Is there a complete gap above band 6 of a hexagonal lattice with plane group p6?

An atom in the infinite continuum has H = −∇² + V with

V = [cos x + cos y + cos(x − y)] + 0.2 [cos(3x − 2y) + cos(2x + y) + cos(x − 3y)] + 0.2 [cos 3x + cos 3y + cos(3x − 3y)].

The coordinates are the phases bᵢ·r of the cell's reciprocal basis, so ∇² = ∂x² + ∂x∂y + ∂y², with energies in units of ħ²b₁²/2m. Reciprocal vectors G = (h, j) have integer entries, and |G|² = h² + hj + j². Bound Δ = min E₇(k) − max E₆(k), over the whole Brillouin zone of the primitive cell.

Bounds are rounded outwards (lower ones down, upper ones up), and squared distances are rounded up. Percentages and bounds on Δ come from the printed numbers, unless marked “before rounding” or “by slope”.

Term by term V ≥ −(1×3 + 0.2×3 + 0.2×3) = −4.2, and subdividing the cell proves V ≥ v = −1.63. Treated as separate oscillators (uncertified), the wells give Δ ≈ 1.7.

well at (in units of π) | per primitive cell | V | curvatures κ | quanta √(2κ) | lowest level
(0.29, 1.09) | 6 | −1.62 | 1.39, 3.54 | 1.67, 2.66 | 0.55

Symmetry and time reversal leave 1/6 of the zone, a triangle with corners Γ = (0, 0), K′ = (2/3, −1/3) and K = (1/3, 1/3), where |k|² ≤ 1/3. Plane waves up to a cutoff give upper bounds. On the rest H(k) ≥ d(G) = (|G| − |k|max)² − 1.63. If every d exceeds 2, subtracting Σ V|G⟩⟨G|V/(d − 2) over them (Schur) gives a lower matrix, whose levels below 2 are lower bounds at every k. Where a coarse search puts the edges, the two matrices give:

G² up to | waves | least d | E₆ at (2/5, 1/5) | E₇ at (4/15, 4/15)
3 | 13 | (√4 − 0.577)² − 1.63 ≈ 0.4 | ≤ 1.713, no lower bound | ≤ 1.975, no lower bound
4 | 19 | (√7 − 0.577)² − 1.63 ≈ 2.6 | [1.146, 1.510] | [1.407, 1.680]
13 | 55 | (√16 − 0.577)² − 1.63 ≈ 10.1 | [1.4557, 1.4583] | [1.6363, 1.6386]
27 | 97 | (√28 − 0.577)² − 1.63 ≈ 20.6 | [1.456550, 1.456580] | [1.637010, 1.637028]

With 97 waves, the symmetry points and corners show that Δ ≤ 1.651 − 1.449 = 0.202:

k | levels for V = 0 | lower bands, roughly | E₆ | E₇
Γ | 0, 1 (×6) | −0.66, −0.07, 0.29, 0.29, 1.12 | [1.120, 1.121] | [1.846, 1.847]
M = (1/2, 0) | 1/4 (×2), 3/4 (×2), 7/4 (×4) | −0.54, −0.39, 0.26, 0.65, 1.12 | [1.421, 1.422] | [1.650, 1.651]
K′ | 1/3 (×3), 4/3 (×3), 7/3 (×6) | −0.47, −0.47, 0.23, 0.88, 0.88 | [1.449, 1.450] | [1.694, 1.695]

In between, use that H(k) − |k|² is affine in k. Cut the domain into six cells and freeze the six lowest states of each centre. Their top Ritz value is at least E₆ and convex in k, so the corners prove E₆ ≤ 1.656:

corners | top Ritz value there
Γ, (1/3, −1/6), (1/6, 1/6) | 1.200, 1.321, 1.321
(1/6, 1/6), (1/3, −1/6), (1/3, 1/12) | 1.328, 1.364, 1.389
(1/6, 1/6), (1/3, 1/12), K | 1.354, 1.408, 1.656
(1/3, −1/6), (1/2, 0), (1/3, 1/12) | 1.390, 1.499, 1.395
(1/3, −1/6), K′, (1/2, 0) | 1.454, 1.601, 1.535
(1/3, 1/12), (1/2, 0), K | 1.457, 1.461, 1.592

For E₇, cut the domain afresh, and in each cell add to the lower matrix a large multiple of the projector on the centre's six lowest states. That has rank six, so the least eigenvalue μ is still at most E₇. For any point c, μ − |k − c|² is concave in k, so its least value at the corners bounds the whole cell. With rounded entries this gives E₇ ≥ 1.523:

corners | μ there | c | squared distance to c | least difference
Γ, (1/3, −1/6), (1/6, 1/6) | 1.773, 1.770, 1.761 | (0.17, 0.02) | 0.033, 0.032, 0.022 | 1.738
(1/6, 1/6), (1/3, −1/6), (1/3, 1/12) | 1.798, 1.792, 1.664 | (1/3, 1/12) | 0.021, 0.063, 0 | 1.664
(1/6, 1/6), (1/3, 1/12), K | 1.725, 1.670, 1.523 | K | 0.084, 0.063, 0 | 1.523
(1/3, −1/6), (1/2, 0), (1/3, 1/12) | 1.767, 1.568, 1.686 | (1/2, 0) | 0.084, 0, 0.021 | 1.568
(1/3, −1/6), K′, (1/2, 0) | 1.635, 1.562, 1.636 | (0.65, −0.31) | 0.076, 0.001, 0.073 | 1.559
(1/3, 1/12), (1/2, 0), K | 1.620, 1.593, 1.608 | (0.43, 0.14) | 0.019, 0.015, 0.029 | 1.578

Conversely, E₆ ≥ 1.456781 at about (0.365, 0.208) and E₇ ≤ 1.632239 at about (0.334, 0.184), both found by the bisection below, so Δ ≤ 0.175458. The slack is the distance to that, as a share of its size. Now bisect the worst cell repeatedly, each half keeping its parent's bound if that is better. Here the corner values and distances aren't rounded. For comparison, the last column uses only that √(E + 1.63) has slope at most 1 in k, with at least as many cells.

cells | max E₆ ≤ | min E₇ ≥ | Δ ≥ | slack | time | Δ ≥, by slope
1 + 1 | 1.856 | 1.211 | −0.645 | 468% | 9 ms | −1.917
6 + 6 | 1.656 | 1.523 | −0.133 | 176% | 67 ms | −1.049
24 + 24 | 1.482 | 1.611 | 0.129 | 26% | 0.3 s | −0.422
100 + 100 | 1.4592 | 1.6308 | 0.1716 | 2.2% | 1.1 s | −0.098
400 + 400 | 1.456851 | 1.632217 | 0.175366 | 0.052% | 4.6 s | 0.065

So 0.175366 ≤ Δ ≤ 0.175458, and the gap is complete. Before rounding, the cutoff's uncertainty in the two levels behind the upper bound makes up 46% of this interval. Discarding the cells whose bounds rule them out puts the maximum within 0.12 of (0.365, 0.208) and the minimum within 0.083 of (0.334, 0.184), up to symmetry. The symmetry points and corners alone overestimate Δ by at least 1.65 − 1.45 − 0.1755 = 0.0245. The oscillator estimate is about 9.7 times the gap.

The same proof at other depths gives:

V scaled by | max E₆ | min E₇ | Δ
0.25 | [1.727, 1.730] | [1.273, 1.274] | [−0.457, −0.453]
0.5 | [1.637, 1.641] | [1.537, 1.538] | [−0.104, −0.099]
0.75 | [1.546, 1.550] | [1.669, 1.670] | [0.119, 0.124]
1 | [1.456781, 1.456851] | [1.632217, 1.632239] | [0.175366, 0.175458]

The gap opens between 0.5 and 0.75 times this depth.